The Ising ferromagnet in a field on a two-dimensional net with coordination 2, 3, 5 and 7, from its Lee–Yang zeros

The infinite net has sites A to E in each cell (r₁,r₂). The bonds are A–E, A–E(0,−1), B–C(−1,0), B–E, B–E(0,−1), C–C(0,1), C–D, C–E, D–D(0,1), E–E(0,1) and their translates, where a bare letter means cell 0. Relative to all spins up, each bond of unlike spins has weight u = e^(−2βJ) = 3/5, and each down spin z = e^(−2βh) = 1/2. Bound p = lim (ln Z)/N per site.

Bounds are rounded outwards (lower ones down, upper ones up), and the table's gaps come from the printed numbers.

By Lee and Yang all zeros lie at z = e^(iθ), so p is the mean of g(x) = ½ ln(1/4 + (1/2)x) over x = 2 − 2cos θ in [0, 4], and g's derivatives alternate in sign. The cluster expansion p = Σ bₖzᵏ gives cₖ = ⟨cos kθ⟩ = −k bₖ, and then ⟨x⟩ = 2 − 2c₁, ⟨x²⟩ = 6 − 8c₁ + 2c₂, and so on.

A cell has one site of coordination 2, two sites of coordination 3, one site of coordination 5 and one site of coordination 7, ten bonds, two triangles and three four-rings. Expanding the density of down spins on Weitz's tree of self-avoiding walks gives, per cell of five sites:
5b₁ = u² + 2u³ + u⁵ + u⁷, so c₁ ≈ −0.1796
5b₂ = (1/2)u⁴ + 2u⁷ + u⁸ − 2u⁹ − (5/2)u¹⁰ − (3/2)u¹⁴, so c₂ ≈ −0.04045
5b₃ = u⁵ + (1/3)u⁶ + 4u⁸ − (10/3)u⁹ − 5u¹⁰ + 2u¹¹ + 2u¹² − 3u¹³ − 7u¹⁴ − (8/3)u¹⁵ + 6u¹⁶ + 5u¹⁷ − u¹⁹ + (10/3)u²¹, so c₃ ≈ −0.06010
5b₄ = u⁶ + (1/4)u⁸ + u⁹ − 8u¹⁰ + 12u¹¹ + 13u¹² − 22u¹³ − 28u¹⁴ − 16u¹⁵ + (57/2)u¹⁶ + 37u¹⁷ − 8u¹⁸ − 20u¹⁹ + (23/4)u²⁰ + 28u²¹ + 14u²² − 20u²³ − 16u²⁴ + 5u²⁶ − (35/4)u²⁸, so c₄ ≈ −0.03140
5b₅ = u⁷ + 2u⁹ − (4/5)u¹⁰ − 4u¹¹ + 33u¹² − 9u¹³ − 73u¹⁴ − (158/5)u¹⁵ + 26u¹⁶ + 100u¹⁷ − 40u¹⁸ − 133u¹⁹ + 112u²⁰ + 228u²¹ + 59u²² − 196u²³ − 188u²⁴ + (276/5)u²⁵ + 117u²⁶ − 14u²⁷ − 115u²⁸ − 59u²⁹ + 70u³⁰ + 57u³¹ − 21u³³ + (126/5)u³⁵, so c₅ ≈ −0.03662
The next cₖ are about −0.0295, −0.0305, −0.0296, −0.0257.

For k = 0, 1, …, the moments mₖ = ⟨xᵏ⟩ begin 1, 921524/390625, then about 7.35550, 25.0213, 88.7431, 322.557. The means of (4 − x)xᵏ begin 640976/390625, then about 2.08091, 4.40071, 11.3420, 32.4155. These means, and the rules and series below, use the unrounded cₖ.

A Gauss, Radau or Lobatto rule replaces the spectrum by a few weighted nodes with the same moments up to order K, fixing none, one or both ends of x's range as nodes. The others are the roots of a polynomial that is orthogonal under the weight which vanishes at those ends. The rule integrates a Hermite interpolant of g, whose remainder has one sign, so rules with a node at 0 give lower bounds and the others upper bounds.
K = 1: Lobatto gives 0.4102 g(0) + 0.5898 g(4) ≈ −0.2843 + 0.2391, so p ≥ −0.046.
   Gauss gives g(2.359), so p ≤ 0.179.
K = 2: Radau gives 0.2434 g(0) + 0.7566 g(3.118) ≈ −0.169 + 0.224, so p ≥ 0.055.
   Radau gives 0.6007 g(1.268) + 0.3993 g(4) ≈ −0.037 + 0.162, so p ≤ 0.125.
K = 3: Lobatto gives 0.16423 g(0) + 0.52195 g(2.115) + 0.31382 g(4) ≈ −0.114 + 0.070 + 0.127, so p ≥ 0.083.
   Gauss, from the roots of x² − 4.2840x + 2.7508, gives 0.4199 g(0.7865) + 0.58009 g(3.4975) ≈ −0.0926 + 0.2009, so p ≤ 0.109.
K = 4: Radau, from the roots of x² − 5.140x + 5.419, gives 0.11983 g(0) + 0.3955 g(1.481) + 0.4847 g(3.659) ≈ −0.0831 − 0.0019 + 0.1774, so p ≥ 0.0924.
   Radau, from the roots of x² − 3.270x + 1.465, gives 0.3159 g(0.5358) + 0.4318 g(2.734) + 0.2523 g(4) ≈ −0.1039 + 0.1038 + 0.1023, so p ≤ 0.1022.

Gaps are relative to the last row's midpoint, p ≈ 0.0982.
K | p ≥ | p ≤ | gap/p
5 | 0.0958 | 0.0999 | 4.2%
6 | 0.0972 | 0.0989 | 1.7%
7 | 0.09776 | 0.09849 | 0.74%
8 | 0.09800 | 0.09832 | 0.33%
9 | 0.09810 | 0.09825 | 0.15%
These rules and 9 exact moments took 2 s. Up to K = 1 the lower rules don't beat the trivial p ≥ 0. The cluster expansion begins with about 0.08978 + 0.005057 + 0.002504 + 0.0004906 ≈ 0.09783. Over a range of z, until the bounds grow wide, K = 8 gives:
z | p ≥ | p ≤
1/10 | 0.018178 | 0.018179
1/4 | 0.046503 | 0.046505
1/2 | 0.09800 | 0.09832
3/4 | 0.1544 | 0.1641

The magnetization is M = ⟨(3/4)/(1/4 + (1/2)x)⟩. That function's derivatives have the opposite signs, so the K = 9 rules swap sides and give 0.7761 ≤ M ≤ 0.7788. Using only |cₖ| ≤ 1 beyond order 9 would leave a gap of 0.00036 in p, 2.4 times the one in the row K = 9.